Stability against breakup of charges (+2, −1, +2, −1, −1) of masses (10, 5, 1, 1, 1) in a plane

Five point charges move in a continuous plane, with H = Σ pᵢ²/2mᵢ + Σᵢ<ⱼ qᵢqⱼ/rᵢⱼ and ħ = 1. Particles 1 to 5 have charges +2, −1, +2, −1, −1 and masses 10, 5, 1, 1, 1. E is the bottom of the spectrum, at zero total momentum, with identical particles symmetric in space. Labels such as 12 name groups of particles. Is there a bound state, and by how much?

All bounds are rounded outwards (lower ones down, upper ones up), with T and the required −V rounded up. Percentages come from the printed numbers and, except the first trial function's, are rounded down.

By the HVZ theorem the continuum starts at the lowest breakup into two fragments. A trial energy proves binding only against lower bounds on those. A fragment with no attraction counts as 0, and a pair with attraction −g/r and ν = 1/mᵢ + 1/mⱼ has −2g²/ν. Triples are bounded below by a verified local energy (Barta) or by their pairs, and quadruples by a splitting into triples. Upper bounds come from Gaussians or from their own breakups. Rounded outwards:
12: g = 2, ν = 0.3, energy [−26.667, −26.666]
14, 15: g = 2, ν = 1.1, energy [−7.273, −7.272]
23: g = 2, ν = 1.2, energy [−6.667, −6.666]
34, 35: g = 2, ν = 2, energy −4
123: [−26.713, −26.666], not shown to be below its pair 12
124, 125: [−28.865, −28.770], at least 7.8% below its pair 12
134, 135: [−7.287, −7.272], not shown to be below its pair 14
145: [−10.819, −10.786], at least 48% below its pair 14
234, 235: [−8.492, −8.454], at least 26% below its pair 23
345: [−6.057, −6.033], at least 50% below its pair 34
1234, 1235: [−31.118, −30.666]
1245: [−29.415, −29.040]
1345: [−12.821, −11.384]
2345: [−9.322, −8.734]

The breakups, up to symmetry, are:
fragments | their charges | energy
124 + 35 | 0, +1 | [−32.865, −32.770]
345 + 12 | 0, +1 | [−32.724, −32.699]
1234 + 5 | +2, −1 | [−31.118, −30.666]
1245 + 3 | −1, +2 | [−29.415, −29.040]
123 + 45 | +3, −2 | [−26.713, −26.666]
145 + 23 | 0, +1 | [−17.486, −17.452]
234 + 15 | 0, +1 | [−15.765, −15.726]
1345 + 2 | +2, −1 | [−12.821, −11.384]
2345 + 1 | −1, +2 | [−9.322, −8.734]
134 + 25 | +3, −2 | [−7.287, −7.272]
245 + 13 | −3, +4 | 0
The lowest is 124 + 35.

A first trial function is exp(−Σ aᵢⱼrᵢⱼ²), with a₁₂ = 70, a₁₄ = a₁₅ = 0.035, a₂₃ = 0.029, a₃₄ = a₃₅ = 1.1 and the rest zero. Its kinetic energy is Σaν ≈ (70 × 0.3 + 2 × 0.035 × 1.1 + 0.029 × 1.2 + 2 × 1.1 × 2) ≈ 25.5. Each ⟨1/r⟩ is √(2π/Ω), where Ω is the pair's resistance in a network of conductances aᵢⱼ: Ω₁₂ = 0.01428, Ω₁₃ = 10.33, Ω₁₄ = Ω₁₅ = 10.58, Ω₂₃ = 10.33, Ω₂₄ = Ω₂₅ = 10.59, Ω₃₄ = Ω₃₅ = 0.8909, Ω₄₅ = 1.762. The potential energy is −2 × 20.98 + 4 × 0.7799 − 4 × 0.7706 − 2 × 0.7799 + 2 × 0.7703 − 4 × 2.656 + 1.888 ≈ −50.7. The total, about −25.2, is 23% short of −32.865.

Sums of such Gaussians, symmetrized and with every aᵢⱼ locally optimized as a random search adds terms, under a growing cap on their widths, give in ball arithmetic the upper bounds U. Margins are relative, and rounded down.
Gaussians | U | margin below −32.865 | below −32.770 (no proof) | seconds
1 | −25.9 | −21.2% | −21.0% | 0.05
4 | −31.9 | −2.94% | −2.66% | 0.2
12 | −33.0 | 0.410% | 0.701% | 0.7
35 | −33.492 | 1.90% | 2.20% | 1.6
100 | −33.597 | 2.22% | 2.52% | 4.8
300 | −33.614 | 2.27% | 2.57% | 27

U first passes −32.865 with 12 Gaussians. The system is bound, by at least 0.749. A separate splitting of H into triples gives E ≥ −37.42, so the binding energy is at most 4.65.

In the last trial state (⟨1/r⟩ is rounded so as to raise the energy, and ⟨r⟩ is uncertified):
pairs | qᵢqⱼ | ⟨1/r⟩ | ⟨r⟩ | ⟨r⟩ of the pair alone
12 | −2 | 26.341 | 0.0765 | 0.0750
13 | +4 | 1.6963 | 0.846 | –
14, 15 | −2 | 3.1218 | 0.667 | 0.275
23 | −2 | 1.7658 | 0.846 | 0.300
24, 25 | +1 | 2.8949 | 0.672 | –
34, 35 | −2 | 3.2776 | 0.632 | 0.500
45 | +1 | 2.0097 | 0.811 | –
Its potential energy is thus V ≤ −67.226, and its kinetic energy is found to be T ≤ 88.890/m₁ + 86.995/m₂ + 2.5763/m₃ + 2.3753/m₄ + 2.3753/m₅. For other masses the same state, best dilated, gives E ≤ −V²/(4T). That proves binding if it's below each breakup whose fragments don't have opposite charges, since a 1/r tail binds any that do. For a fragment of three or more, lighter particles keep the lower bound, and ones f times as heavy at worst multiply it by f. For example:
change | T | E ≤ | those breakups ≥ | verdict
m₁ × 0.8 | 35.838 | −31.52 | −32.87 (124 + 35) | undecided
m₁ × 1.25 | 31.838 | −35.48 | −40.09 (124 + 35) | undecided
m₂ × 0.8 | 37.965 | −29.75 | −32.87 (124 + 35) | undecided
m₂ × 1.25 | 30.136 | −37.49 | −40.09 (124 + 35) | undecided
m₃ × 0.8 | 34.259 | −32.97 | −32.73 (12 + 345) | bound
m₃ × 1.25 | 33.100 | −34.13 | −34.24 (12 + 345) | undecided
m₄ × 0.8 | 34.209 | −33.02 | −32.87 (124 + 35) | bound
m₄ × 1.25 | 33.140 | −34.09 | −40.09 (124 + 35) | undecided
m₄ and m₅ × 0.8 | 34.803 | −32.46 | −32.73 (12 + 345) | undecided
m₄ and m₅ × 1.25 | 32.665 | −34.58 | −40.53 (124 + 35) | undecided
At the original masses it's enough that −V ≥ 66.476 > √(4 × 33.615 × 32.865). The repulsions add up to at most 14.59 and can only raise thresholds, so they could all be 5.1% stronger.